Free energy of a mixed-spin Heisenberg cluster of seven sites

Quantum spins a of size 2 and b, c, d, e, f, g of size 1/2 have H = ΣJ S·S′ = a·b + a·d + a·e + 2 (b·c + d·g + e·f). With ħ and Boltzmann's constant 1, bound F = −T ln Z at T = 2.

Bounds are rounded outwards (lower ones down, upper ones up), and the gaps between them come from the printed numbers.

There are 5 × 2⁶ = 320 states. With X = S(S + 1) = 6 and 3/4, the means mₙ of Hⁿ over them are m₁ = 0, m₂ = ΣJ²XX′/3 = (3×(3/4)×6 + 3×4×(3/4)²)/3 = 27/4 and, with no triangles, m₃ = −ΣJ³XX′/6 = −(3×(3/4)×6 + 3×8×(3/4)²)/6 = −9/2. Exact integer traces give the next ones as 1791/16, −3627/16, 172251/64, −154287/16.

Adding angular momenta, a·(b + d + e) ≥ −9/2, 2 b·c ≥ −3/2, 2 d·g ≥ −3/2 and 2 e·f ≥ −3/2, so H ≥ −9. Parallel spins give the ceiling 9/2.

Z/320 is the mean over the spectrum of φ(x) = exp(−(1/2)x), whose derivatives alternate in sign. A Gauss, Radau or Lobatto rule replaces the spectrum by a few weighted nodes with the same first K moments. It fixes none, one or both of those two ends as nodes, and the others are the roots of an orthogonal polynomial. By Hermite's remainder it overestimates Z if it has a node at −9, and otherwise underestimates it.
K = 2: Radau gives (1/13) φ(−9) + (12/13) φ(3/4) ≈ 6.9244 + 0.6344, so F ≥ −15.583.
   Radau gives (3/4) φ(−3/2) + (1/4) φ(9/2) ≈ 1.588 + 0.026, so F ≤ −12.494.
K = 3: Lobatto gives (22/741) φ(−9) + 0.7783 φ(−23/30) + (91/474) φ(9/2) ≈ 2.673 + 1.142 + 0.020, so F ≥ −14.225.
   Gauss, from the roots of 12x² + 8x − 81, gives 0.4364 φ((−2 − √247)/6) + 0.5636 φ((−2 + √247)/6) ≈ 1.910 + 0.180, so F ≤ −13.010.
K = 4: Radau, from the roots of 28x² − 16x − 163, gives (2/173) φ(−9) + 0.530926 φ((4 − √1157)/14) + 0.4575 φ((4 + √1157)/14) ≈ 1.04066 + 1.55088 + 0.11770, so F ≥ −13.530.
   Radau, from the roots of 22x² + 71x − 64, gives 0.25304 φ(−3.9616) + 0.62642 φ(0.7343) + (169/1402) φ(9/2) ≈ 1.834 + 0.434 + 0.013, so F ≤ −13.185.
K = 5: Lobatto, from the roots of 8632x² + 17066x − 33385, gives 0.005150 φ(−9) + 0.33962 φ(−3.1896) + 0.5533 φ(1.213) + 0.1019 φ(9/2) ≈ 0.464 + 1.673 + 0.302 + 0.011, so F ≥ −13.329.
   Gauss, from the roots of 1352x³ + 2596x² − 20690x − 11439, gives 0.1445 φ(−4.761) + 0.5631 φ(−0.5276) + 0.2924 φ(3.369) ≈ 1.562 + 0.733 + 0.054, so F ≤ −13.244.
K = 6: Radau, from the roots of 266916x³ + 136396x² − 3869761x − 68800, gives 0.0023475 φ(−9) + 0.207936 φ(−4.06338) + 0.5444 φ(−0.01777) + 0.2453 φ(3.570) ≈ 0.2113 + 1.5859 + 0.5493 + 0.0412, so F ≥ −13.278.
   Radau, from the roots of x³ + 4.793x² − 6.033x − 16.82, gives 0.08786 φ(−5.333) + 0.4460 φ(−1.526) + 0.3896 φ(2.066) + 0.07651 φ(9/2) ≈ 1.264 + 0.957 + 0.139 + 0.008, so F ≤ −13.260.

Twenty traces took 0.03 s. Gaps are relative to −T ln 320 − F, which is 1.73 at the last row's midpoint.
K | F ≥ | F ≤ | gap
6 | −13.278 | −13.260 | 1.0%
7 | −13.2670 | −13.2637 | 0.19%
8 | −13.26489 | −13.26440 | 0.028%
9 | −13.264549 | −13.264486 | 0.0036%
10 | −13.2645084 | −13.2645003 | 0.00047%
11 | −13.26450258 | −13.26450176 | 4.7×10⁻⁵%
For the lower bound at K = 6, the floor −6.51 from a certified diagonalization gives −13.268.

Lieb's coherent-state bounds put Z/320 between those of classical spins of lengths S and S + 1. On this tree they are products of sinh(u)/u over bonds, where u is |J|/T times the two lengths. The shorter spins have u = 1/2 (×3), 1/4 (×3) and the longer ones 9/4 (×6), so −20.36 ≤ F ≤ −11.84.

The susceptibility has χT = tr M²e^(−H/T)/Z, with M = ΣSᶻ. The same rules bound that trace, on the spectrum weighted by M², and it is divided by the opposite bound on Z. The mean of M² over all states is ΣX/3 = 7/2, that of M²H is (2/9)ΣJXX′ = 15/4, and higher powers of H give 207/8, 753/16, 12825/32, 35535/64. With K = 12:
T | F ≥ | F ≤ | χT ≥ | χT ≤
8 | −46.579 | −46.578 | 3.052 | 3.053
4 | −23.946 | −23.945 | 2.662 | 2.663
2 | −13.265 | −13.264 | 2.097 | 2.098
1 | −8.862 | −8.861 | 1.687 | 1.688
1/2 | −7.43 | −7.39 | 1.70 | 1.91